Seven quantum particles joined as a network of 12 bonds: bounds from springs

Seven distinguishable particles of mass 1 move in the three-dimensional continuum at zero total momentum. They are bonded along 12, 13, 14, 15, 23, 24, 25, 26, 27, 34, 35, 45, and H = Σpᵢ²/2mᵢ + Σ_bonds v(r), with ħ = 1. Bound the ground-state energy E for v = −1/r and v = r.

Bounds are rounded outwards (lower ones down, upper ones up), and the constants in their formulas in the safe direction. Percentages come from the printed numbers.

If the kinetic energy is at least Σap², with each p conjugate to its bond, then E is at least the sum of the lowest levels e(a) of ap² + v. The naive split divides each particle's 1/2m equally among its bonds. Any springs kr²/2 on the bonds give a split that wastes nothing: if their ground state has ⟨r²⟩ = (3/2)D on a bond, then a = kD²/2 and p = Σₗ⟨rₗ·r⟩pₗ/⟨r²⟩ (optimized Hall–Post). In the tables D, a and e are rounded down in turn, and sums count each bond of a row. For k = 1 the normal modes' z = ω² solve (z − 1)²(z − 5)³(z − 7) = 0, and are 1, 1, 5, 5, 5, 7, so Σω = ΣD ≈ 11.35.
bonds | naive a | D | a
12, 23, 24, 25 | 1/8 + 1/12 = 5/24 | 0.85970 | 0.36954
13, 14, 15, 34, 35, 45 | 1/8 + 1/8 = 1/4 | 0.89442 | 0.39999
26, 27 | 1/12 + 1/2 = 7/12 | 1.27429 | 0.81190

For v = −1/r, scaling gives e(a) = −0.25/a. The best springs obey k ∝ 1/D^(3/2), solved by iteration (0.05 s) and rounded.
bond | naive e | e at k = 1 | tuned k | D | a | e
12 (×4) | −1.2000 | −0.6766 | 1 | 0.8885 | 0.3947 | −0.6334
13 (×6) | −1.0000 | −0.6251 | 0.97 | 0.9053 | 0.3974 | −0.6291
26 (×2) | −0.4286 | −0.3080 | 0.17 | 2.9103 | 0.7199 | −0.3473
Summing over bonds gives E ≥ −11.6572 (naive), −7.0730 (k = 1) and −7.0028 (tuned k). Parabolas α + 0.179 kr²/2 that touch v lie above it, so envelope theory gives Σα + (3/2)Σω ≤ −9.3389 + 14.7194 × √0.179, and E ≤ −3.1113. A Gaussian with variances sD has ⟨H⟩ ≤ 3.6799/s − 9.3524/√s, so E ≤ −5.9422 at s = 0.619. Write it as exp(−ρ²/4s). Any function of this hyperradius ρ sees at most −0.81776∇² − 37.998/ρ in 18 dimensions, the operator that reproduces those terms, so E ≤ −6.1093.
Thus −7.0028 ≤ E ≤ −6.1093. Relative to the best upper bound, the three splits fall short by 91%, 16% and 15%, and the envelope misses by 49%. Tuning the springs closes 7% of the gap left at k = 1.

For v = r, scaling gives e(a) ≥ 2.3381 a^(1/3). The best springs obey k ∝ 1/√D, solved by iteration (0.05 s) and rounded.
bond | naive e | e at k = 1 | tuned k | D | a | e
12 (×4) | 1.386 | 1.67783 | 1 | 0.86731 | 0.37611 | 1.68772
13 (×6) | 1.472 | 1.72271 | 0.98 | 0.90166 | 0.39836 | 1.72036
26 (×2) | 1.953 | 2.18120 | 0.78 | 1.43106 | 0.79869 | 2.16931
Summing over bonds gives E ≥ 18.282 (naive), 21.40998 (k = 1) and 21.41166 (tuned k). Parabolas α + 0.839 kr²/2 that touch v lie above it, so envelope theory gives Σα + (3/2)Σω ≤ 7.561 + 16.506 × √0.839, and E ≤ 22.680. A Gaussian with variances sD has ⟨H⟩ ≤ 4.1264/s + 18.855 √s, so E ≤ 21.474 at s = 0.576. Functions of its hyperradius see at most −0.91698∇² + 4.5063 ρ in 18 dimensions, so E ≤ 21.461.
Thus 21.41166 ≤ E ≤ 21.461. Relative to the best upper bound, the three splits fall short by 15%, 0.24% and 0.23%, and the envelope misses by 5.7%. Tuning the springs closes 3% of the gap left at k = 1.